Cutting an acyclic C₁₁H₁₃ anion into fragments: lower bounds in the Hubbard model

The neutral parent is C₁₁H₁₃, with the SMILES [CH2]C(=C)C=CC(=C)C=C([CH2])[CH2]. Its 11 carbons, numbered in that order, have one π orbital each, and the 10 bonds are 1–2–3, 4–5–6–7, 8–9–10, 2–4, 6–8 and 9–11. The Hamiltonian is H = −t Σ hᵢⱼ + U Σ nᵢ↑nᵢ↓, where hᵢⱼ = Σσ (c†ᵢσ cⱼσ + h.c.) hops along a bond. Here t = 1 and U = 2, so energies are in units of t.

We bound E₀, the lowest energy of this finite lattice model with 12 π electrons, using interacting pieces of at most five atoms.

Bounds are rounded outwards (lower ones down, upper ones up), unless marked “about”. Gaps and percentages come from the printed numbers.

From above, the best determinant found, with Sᶻ = 1, gives −5.950 and a Lanczos vector of spin 1 over 213,444 determinants gives E₀ ≤ −6.493, with a hopping energy of −11.0. For a lower bound, put xᵢ = nᵢ − 1 and qᵢ = xᵢ²/2. Since Σxᵢ = 1, the on-site terms equal 2Σqᵢ + 1, and any multiple μ(Σxᵢ − 1) can be subtracted. If H is cut into pieces, E₀ is at least the sum of their lowest eigenvalues, each taken over all electron numbers N and spins S (Anderson's bound).

Start with the stars (an atom and its neighbours). A piece that lies inside a larger one is dropped. Each term is shared equally among those of the six pieces that contain it. Here μ = 0.6, which leaves a constant of 1.6. Like pieces share a row.

piece | how many | N, S | energy ≥
−(h₁₂ + h₂₃) − 0.5h₂₄ + 2(q₁ + q₃) + q₂ + (2/3)q₄ − 0.6(x₁ + x₃) − 0.3x₂ − 0.2x₄ | 2 | 5, 1/2 | −2.202
−0.5(h₂₄ + h₄₅) + q₂ + (2/3)(q₄ + q₅) − 0.3x₂ − 0.2(x₄ + x₅) | 2 | 4, 0 | −1.037
−0.5(h₄₅ + h₅₆) + (2/3)(q₄ + q₅ + q₆) − 0.2(x₄ + x₅ + x₆) | 1 | 4, 0 | −1.079
−0.5(h₅₆ + h₆₈) − h₆₇ + (2/3)(q₅ + q₆ + q₈) + 2q₇ − 0.2(x₅ + x₆ + x₈) − 0.6x₇ | 1 | 5, 1/2 | −1.867

So E₀ ≥ 1.6 − 2×2.202 − 2×1.037 − 1.079 − 1.867 = −7.824. The pieces' ground states disagree: ⟨h₂₄⟩ is 0.59 in {1, 2, 3, 4} but 1.36 in {2, 4, 5} (the symmetry-averaged trial state has 0.79), and ⟨q₄⟩ is 0.042 in {1, 2, 3, 4} but 0.262 in {4, 5, 6} (the trial state has 0.171). Moving a little of a term to the piece where it contributes the higher energy raises the sum.

The next table tunes the shares, then adds a free-electron piece that spans the whole graph (its minimum is −Σ|one-electron levels|), and then lets overlapping pieces trade terms Sᵢ·Sⱼ, xᵢxⱼ and longer hops that cancel in the sum. Each entry has its own tuned μ.

pieces | how many | atoms in each | equal | tuned | free piece | trades | gap/hopping energy | seconds
bonds | 10 | 2 | −13.427 | −13.203 | −8.720 | −8.720 | 20% | 1.5
stars | 6 | 3–4 | −7.768 | −7.058 | −7.050 | −6.969 | 4.3% | 2.6
connected triples | 12 | 3 | −8.987 | −8.681 | −7.913 | −7.827 | 12% | 3.1
connected sets of four | 12 | 4 | −8.858 | −7.002 | −7.000 | −6.871 | 3.4% | 6.8
bonds with all their neighbours | 5 | 4–5 | −7.883 | −6.801 | −6.801 | −6.719 | 2.1% | 6.5

For the bonds with all their neighbours, the three steps remove 78%, 0% and 6% of the equal shares' gap. Without the free piece, the tuned bonds do worse than simply dropping U, which gives about −11.81.

Here is a whole certificate on the bonds with all their neighbours, with the shares from the column “tuned” rounded. Here μ = 0.5, which leaves a constant of 1.5. Two pieces are left with no terms. A piece's slack is its mean in the trial state less its bound.

piece | copies | N, S | energy ≥ | slack
−(h₁₂ + h₂₃ + h₂₄) − 0.5h₄₅ + 2(q₁ + q₂ + q₃) + 1.8q₄ + 0.2q₅ − 0.5(x₁ + x₂ + x₃) − 0.3x₄ − 0.2x₅ | 1 | 5, 1/2 | −2.902 | 0.083
−0.5h₄₅ − (h₅₆ + h₆₇) − 0.8h₆₈ + 0.2q₄ + 1.8q₅ + 1.9q₆ + 2q₇ + 0.8q₈ − 0.2(x₄ + x₈) − 0.3x₅ − 0.4x₆ − 0.5x₇ | 1 | 5, 1/2 | −2.827 | 0.153
−0.2h₆₈ − (h₈₉ + h₉,₁₀ + h₉,₁₁) + 0.1q₆ + 1.2q₈ + 2(q₉ + q₁₀ + q₁₁) − 0.1x₆ − 0.3x₈ − 0.5(x₉ + x₁₀ + x₁₁) | 1 | 6, 1 | −2.596 | 0.095

So E₀ ≥ 1.5 − 2.902 − 2.827 − 2.596 = −6.825. The slacks add up to 0.331, which is this certificate's gap up to rounding, and 46% of that lies in the piece on {4, 5, 6, 7, 8}. The best entry in the table of all the cuts gives −6.719 ≤ E₀ ≤ −6.493.